A one-dimensional cluster A₃B₂ with contact forces

The real line holds three bosons A of mass 5 and two bosons B of mass 9. H = Σpᵢ²/2mᵢ + Σgᵢⱼδ(xᵢ − xⱼ) over ten pairs (ħ = 1), where g(AA) = −1, g(AB) = −1 and g(BB) = −2. Is A₃B₂ stable, and where is the bottom E of its spectrum?

Decimal bounds, including those on the margin of stability, are rounded outwards (lower ones down, upper ones up). Percentages come from the printed bounds.

A pair of reduced mass μ has the cusp exp(−κ|x|), with κ = −μg: κ(AA) = 1 × 5/2 = 5/2, κ(AB) = 1 × 45/14 = 45/14 and κ(BB) = 2 × 9/2 = 9. So A₂ is bound at −½ × 5/2 × 1 = −5/4, AB is bound at −½ × 45/14 × 1 = −45/28 and B₂ is bound at −½ × 9 × 2 = −9.

Hall–Post: the internal kinetic energy is the sum of the pairs' relative ones with weights (mᵢ + mⱼ)/33, and each weight divides that pair's energy. That gives E ≥ −3 × (5/4)/(10/33) − 6 × (45/28)/(14/33) − 9/(6/11) = −20229/392 ≥ −51.6046.

Barta: E is at least the least Hψ/ψ of any positive ψ. The product ψ of the ten cusps cancels every δ, and decays in each gap at the rate a = Σκ of the pairs spanning it. With vᵢ = −∂ᵢ ln ψ/mᵢ, the six orderings up to reflection have
ordering | a | v | Hψ/ψ = −Σ½mv² | probability
AAABB | 80/7, 125/7, 135/7, 261/14 | −16/7, −9/7, −2/7, 1/14, 29/14 | −640/49 − 405/98 − 10/49 − 9/392 − 7569/392 = −7199/196 | 0.2245
AABAB | 80/7, 125/7, 331/14, 261/14 | −16/7, −9/7, −9/14, 1, 29/14 | −640/49 − 405/98 − 729/392 − 5/2 − 7569/392 = −8009/196 | 0.1832
AABBA | 80/7, 125/7, 331/14, 80/7 | −16/7, −9/7, −9/14, 19/14, 16/7 | −640/49 − 405/98 − 729/392 − 3249/392 − 640/49 = −7919/196 | 0.2988
ABAAB | 80/7, 331/14, 331/14, 261/14 | −16/7, −19/14, 0, 1, 29/14 | −640/49 − 3249/392 − 5/2 − 7569/392 = −8459/196 | 0.1383
ABABA | 80/7, 331/14, 331/14, 80/7 | −16/7, −19/14, 0, 19/14, 16/7 | −640/49 − 3249/392 − 3249/392 − 640/49 = −8369/196 | 0.1128
BAAAB | 261/14, 331/14, 331/14, 261/14 | −29/14, −1, 0, 1, 29/14 | −7569/392 − 5/2 − 5/2 − 7569/392 = −8549/196 | 0.0424
The least value, in BAAAB, proves E ≥ −8549/196 ≥ −43.6174. The probabilities go as 1/Πa, halved for ABABA and BAAAB with no separate mirror image, and averaging with their unrounded values gives E ≤ −40.4388.

The v need not be a gradient. Squaring ∂ᵢ + mᵢvᵢ proves E ≥ −max Σ½mv² whenever the separation speeds of two neighbours, before and after their exchange, add up to at least −2g: 2 for AA, 2 for AB and 4 for BB. The optimum rounds to this, with v reversed and negated in mirror images.
ordering | v | Σ½mv²
AAABB | −2.39, −1.39, −0.39, 0.16, 2.16 | 40.60115
AABAB | −2.33, −1.33, −0.54, 0.91, 2.05 | 40.2882
AABBA | −2.31, −1.31, −0.62, 1.38, 2.24 | 40.4741
ABAAB | −2.27, −1.26, −0.05, 0.95, 2.01 | 40.4694
ABABA | −2.25, −1.31, 0, 1.31, 2.25 | 40.7574
BAAAB | −1.99, −1, 0, 1, 1.99 | 40.6409
In AABBA, for instance, AA has 2 × 1 = 2, AB has 0.69 + 1.31 = 2 with ABABA, BB has 2 × 2 = 4 and BA has 0.86 + 1.14 = 2 with AABAB. Hence E ≥ −40.7574.

For an upper bound, let the rate in a gap depend freely on the two groups that it separates: a = 11.5 for A–A₂B₂, 18.7 for B–A₃B, 18.2 for A₂–AB₂, 23.4 for AB–A₂B and 20.1 for B₂–A₃.
ordering | probability | v | Σ½mv² | contacts Σga
AAABB | 0.2140 | −2.3, −1.34, −0.38, 7/45, 187/90 | 37.61 | −11.5 − 18.2 − 20.1 − 37.4 = −87.2
AABAB | 0.1838 | −2.3, −1.34, −26/45, 0.94, 187/90 | 40.85 | −11.5 − 18.2 − 23.4 − 18.7 = −71.8
AABBA | 0.2989 | −2.3, −1.34, −26/45, 119/90, 2.3 | 40.31 | −11.5 − 18.2 − 46.8 − 11.5 = −88
ABAAB | 0.1430 | −2.3, −119/90, 0, 0.94, 187/90 | 42.73 | −11.5 − 23.4 − 23.4 − 18.7 = −77
ABABA | 0.1163 | −2.3, −119/90, 0, 119/90, 2.3 | 42.18 | −11.5 − 23.4 − 23.4 − 11.5 = −69.8
BAAAB | 0.0440 | −187/90, −0.94, 0, 0.94, 187/90 | 43.27 | −18.7 − 23.4 − 23.4 − 18.7 = −84.2
The unrounded entries give E ≤ −40.4692, and sums of 3, 8 and 24 such functions, with identical particles told apart and then symmetrized, give −40.4762, −40.4864 and −40.4878 (2.6 s).

Against E ≤ −40.4878, relative gaps are 27% for Hall–Post, 7.7% for Barta and 0.046% for the unrounded v, whose bound is −40.5066 (20 ms). Uncertified, the optimum's multipliers (and the trial state) give probability 0.302 (0.302) to AABBA, 0.203 (0.209) to AAABB and 0.182 (0.182) to AABAB, the trial state's three likeliest orderings, while ⟨δ⟩ is 5.79 (5.78) for AA, 6.92 (6.93) for AB and 11.08 (11.05) for BB.

The same bound on the fragments gives thresholds of at least −24.8773 for A + A₂B₂, at least −16.0286 for A₂ + AB₂, at least −14.2820 for B + A₃B, −14 for B₂ + A₃ and at least −7.5590 for AB + A₂B. So A₃B₂ is stable, by at least 15.6105, or about 39% of |E|.